A Peierls distortion of the spinless t–V model on the chain of linked squares at n = 1/2

Spinless fermions move on an infinite one-dimensional lattice with sites A, B, C, D, E, F, G and L in each cell. Each cell's bonds, with the far end's cell offset in brackets, are of two types:
  α (in squares): A–B, A–C, B–D, C–D, E–F, E–G, F–L, G–L, with t = 1, V = 1
  β (links): D–E, L–A(1), with t = 0.5, V = 0.5
Coordination numbers are 3 for A, D, E and L, and 2 for B, C, F and G.

  H = Σ_bonds [−t T_ij + V q_i q_j],

with T_ij = c†_i c_j + h.c. and q_i = n_i − ½. There are n = 1/2 fermions per site, or 4 per cell, and e is the ground-state energy per site. A static distortion multiplies t by 1 + u on A–B, A–C, F–L and G–L, and by 1 − u on B–D, C–D, E–F and E–G, at an elastic cost Ku² per site, with |u| ≤ 1. For which K does the minimum of Φ = e(u) + Ku² provably lie at u ≠ 0, and where?

Bounds on e, Φ and |u| are rounded outwards (lower ones down, upper ones up), and the limits on K down. Gaps come from the printed numbers.

Lower bounds come from Anderson's argument. In a symmetry-averaged state equivalent terms have equal means, so one cell of H has the same mean as any cluster operator h with the same total coefficient for each type of term. That mean is at least the lowest level of h over all particle numbers. The equivalent sites are A ~ D ~ E ~ L and B ~ C ~ F ~ G. At u ≠ 0 only the symmetries that keep the distortion count, so some types split. The coefficients are optimized on the sites D0 E0 F0 G0 L0 A1, and then on A0 B0 C0 D0 E0 F0 G0 L0 A1 B1 C1 D1 E1, there with T_ij and q_i q_j allowed on further pairs, in 5 s a point. Sites are named by position, so B1 is site B of cell 1. Upper bounds are from matrix-product states of bond dimension up to 36. The gap between the two is given relative to the energy 0.6724 that the undistorted trial state gains over uncorrelated sites, filled at random. These have energy 0.

At u = 0, with sites numbered from 1 as listed, the coefficients on six sites round to
  h = −8(T_23 + T_24 + T_35 + T_45)/4 − (T_12 + T_56)/2 + 8(q_2 q_3 + q_2 q_4 + q_3 q_5 + q_4 q_5)/4 + (q_1 q_2 + q_5 q_6)/2.
With 0, 1, 2, … fermions the lowest levels are about 2.25, −3.90, −5.488, −5.36, −5.488, −3.90, 2.25. The proved minimum gives e ≥ −5.4880/8 = −0.6860.

At u = 0.5, the coefficients on six sites round to
  h = −6(T_35 + T_45)/2 − 2(T_23 + T_24)/2 − 0.5 T_12 − 0.5 T_56 + 4(q_3 q_5 + q_4 q_5)/2 + 4(q_2 q_3 + q_2 q_4)/2 + 0.5 q_1 q_2 + 0.5 q_5 q_6.
The levels are about 2.25, −4.37, −5.948, −5.87, −5.948, −4.37, 2.25. The proved minimum gives e ≥ −5.9478/8 ≥ −0.7435.

The table's other lower bounds, including all those on 13 sites, come from separate certificates that are not shown. Unless stated otherwise, what follows uses the better lower bound in each row.
u | lower bound, 6 sites | lower bound, 13 sites | upper bound | gap
0 | −0.6860 | −0.6730 | −0.6724 | 0.089%
0.1 | −0.6885 | −0.6758 | – | –
0.2 | −0.6957 | −0.6842 | −0.6838 | 0.059%
0.3 | −0.7075 | −0.6976 | −0.6973 | 0.045%
0.4 | −0.7235 | −0.7155 | −0.7152 | 0.045%
0.5 | −0.7435 | −0.7371 | −0.7369 | 0.030%
0.6 | −0.7670 | −0.7620 | −0.7619 | 0.015%
0.8 | −0.8229 | −0.8198 | −0.8197 | 0.015%
1 | −0.8882 | −0.8859 | – | –

The lattice distorts if some trial state has Φ below the lower bound at u = 0:
  u = 0.2: (−0.6730 + 0.6838)/0.2² proves it for K < 0.270
  u = 0.3: (−0.6730 + 0.6973)/0.3² proves it for K < 0.270
  u = 0.4: (−0.6730 + 0.7152)/0.4² proves it for K < 0.263
  u = 0.5: (−0.6730 + 0.7369)/0.5² proves it for K < 0.255
  u = 0.6: (−0.6730 + 0.7619)/0.6² proves it for K < 0.246
  u = 0.8: (−0.6730 + 0.8197)/0.8² proves it for K < 0.229
So u ≠ 0 for every K < 0.270. The bound from six sites would reach K < 0.210. If the trial energy at u = 0 were exact, the limit would be 0.285.

A symmetry reverses u, and e is concave in u since H is linear in it. So between grid points e lies above the chords of the lower bounds. At K = 0.22 the best trial state has Φ ≤ −0.7619 + 0.22 × 0.6² ≤ −0.6827.
range of u | slope of the chord | Φ is at least | verdict
0 to 0.1 | −0.028 | −0.6739 | excluded
0.1 to 0.2 | −0.084 | −0.6755 | excluded
0.2 to 0.3 | −0.134 | −0.6778 | excluded
0.3 to 0.4 | −0.179 | −0.6803 | excluded
0.4 to 0.5 | −0.216 | −0.6822 | excluded
0.5 to 0.6 | −0.249 | −0.6831 | possible
0.6 to 0.8 | −0.289 | −0.6836 | possible
0.8 to 1 | −0.3305 | −0.6790 | excluded
Solving for the crossings, and rounding outwards, leaves 0.52 ≤ |u| ≤ 0.72.

At K = 0.15, u = 0.8 gives Φ ≤ −0.7237, which leaves 0.79 ≤ |u| ≤ 1. At K = 0.4, u = 0 gives Φ ≤ −0.6724, which leaves |u| ≤ 0.09. At K = 1, u = 0 gives Φ ≤ −0.6724, which leaves |u| ≤ 0.05.